An angle-dependent inverse-square term in two dimensions

(a) In polar coordinates in two dimensions, let K = −∇² + 16r² + V(θ)/r² with V = 1 + (1/20) cos 2θ (ħ²/2m = 1). Decide whether K is bounded below, and if so enclose its lowest energy E₀.
(b) As in (a), with V = 1 + (1/5) cos 2θ.

Bounds are rounded outwards (lower ones down, upper ones up). Gaps and percentages come from the rounded numbers as printed.

(a) Let Λ be the lowest level of the angular operator H = −d²/dθ² + V. The radial problem has Λ/r², so by Hardy's inequality K is bounded below if Λ > 0, and not if Λ < 0. The ground state of H has no node, so work among states even in θ. With c = cos θ ∈ [−1, 1], V = c²/10 + 19/20.

For real W(θ), integrating ‖ψ′ + Wψ‖² by parts gives H = A†A + U, with A = d/dθ + W and U = V + W′ − W². As A†A ≥ 0, Λ ≥ inf U, and a number lies under U if the difference can be written with no negative term. With W = ac sin θ, U = a²c⁴ + (−a² + 2a + 1/10)c² + 19/20 − a, and inf U is largest near a = −0.0500. For W = −(c/20) sin θ,
  W′ = 1/20 − c²/10 and W² = c²/400 − c⁴/400
  U = c⁴/400 − c²/400 + 1
  U − 1599/1600 = c⁴/400 − c²/400 + 1/1600 = (1/400)(c² − 1/2)² ≥ 0
so Λ ≥ 1599/1600 > 0.99937.

Take ψ = 1 − c²/48, so that ψ′ = (c/24) sin θ. Averaging over the normalized measure, ⟨cⁿ⁺²⟩/⟨cⁿ⟩ = (n + 1)/(n + 2) and odd moments vanish, so ⟨c²⟩ = 1/2, ⟨c⁴⟩ = 3/8 and ⟨c⁶⟩ = 5/16. Then
  norm = ⟨c⁴/2304 − c²/24 + 1⟩ = 1/6144 − 1/48 + 1 = 6017/6144
  kinetic = ⟨−c⁴/576 + c²/576⟩ = −1/1536 + 1/1152 = 1/4608
  potential = ⟨c⁶/23040 − 173c⁴/46080 + 29c²/480 + 19/20⟩ = 1/73728 − 173/122880 + 29/960 + 19/20 = 36083/36864
and Λ ≤ (1/4608 + 36083/36864)/(6017/6144) = 3281/3282 < 0.99970.

So K is bounded below. Its Friedrichs extension has E₀ = 8(1 + √Λ), which increases with Λ: E₀ ≥ 8(1 + √(1599/1600)) = 8 + √1599/5 > 15.99749 and E₀ ≤ 8(1 + √(3281/3282)) < 15.99879.

So 15.99749 ≤ E₀ ≤ 15.99879, a gap of 0.0081% of E₀ itself. Numerically (uncertified) E₀ ≈ 15.998750. On the same scale the lower bound misses it by 0.0079%, and the upper by 0.00025%.

(b) With c = cos θ ∈ [−1, 1], V = 2c²/5 + 4/5.

With W = ac sin θ, U = a²c⁴ + (−a² + 2a + 2/5)c² + 4/5 − a, and inf U is largest near a = −0.198. For W = −(c/5) sin θ,
  W′ = 1/5 − 2c²/5 and W² = c²/25 − c⁴/25
  U = c⁴/25 − c²/25 + 1
  U − 99/100 = c⁴/25 − c²/25 + 1/100 = (1/25)(c² − 1/2)² ≥ 0
so Λ ≥ 99/100 = 0.99.

Take ψ = 1 − c²/12, so that ψ′ = (c/6) sin θ. Averaging over the normalized measure, ⟨cⁿ⁺²⟩/⟨cⁿ⟩ = (n + 1)/(n + 2) and odd moments vanish, so ⟨c²⟩ = 1/2, ⟨c⁴⟩ = 3/8 and ⟨c⁶⟩ = 5/16. Then
  norm = ⟨c⁴/144 − c²/6 + 1⟩ = 1/384 − 1/12 + 1 = 353/384
  kinetic = ⟨−c⁴/36 + c²/36⟩ = −1/96 + 1/72 = 1/288
  potential = ⟨c⁶/360 − 11c⁴/180 + 4c²/15 + 4/5⟩ = 1/1152 − 11/480 + 2/15 + 4/5 = 5249/5760
and Λ ≤ (1/288 + 5249/5760)/(353/384) = 5269/5295 < 0.99509.

So K is bounded below. Its Friedrichs extension has E₀ = 8(1 + √Λ), which increases with Λ: E₀ ≥ 8(1 + √(99/100)) = 8 + 12√11/5 > 15.95989 and E₀ ≤ 8(1 + √(5269/5295)) < 15.98034.

So 15.95989 ≤ E₀ ≤ 15.98034, a gap of 0.13% of E₀ itself. Numerically (uncertified) E₀ ≈ 15.979997. On the same scale the lower bound misses it by 0.13%, and the upper by 0.0021%.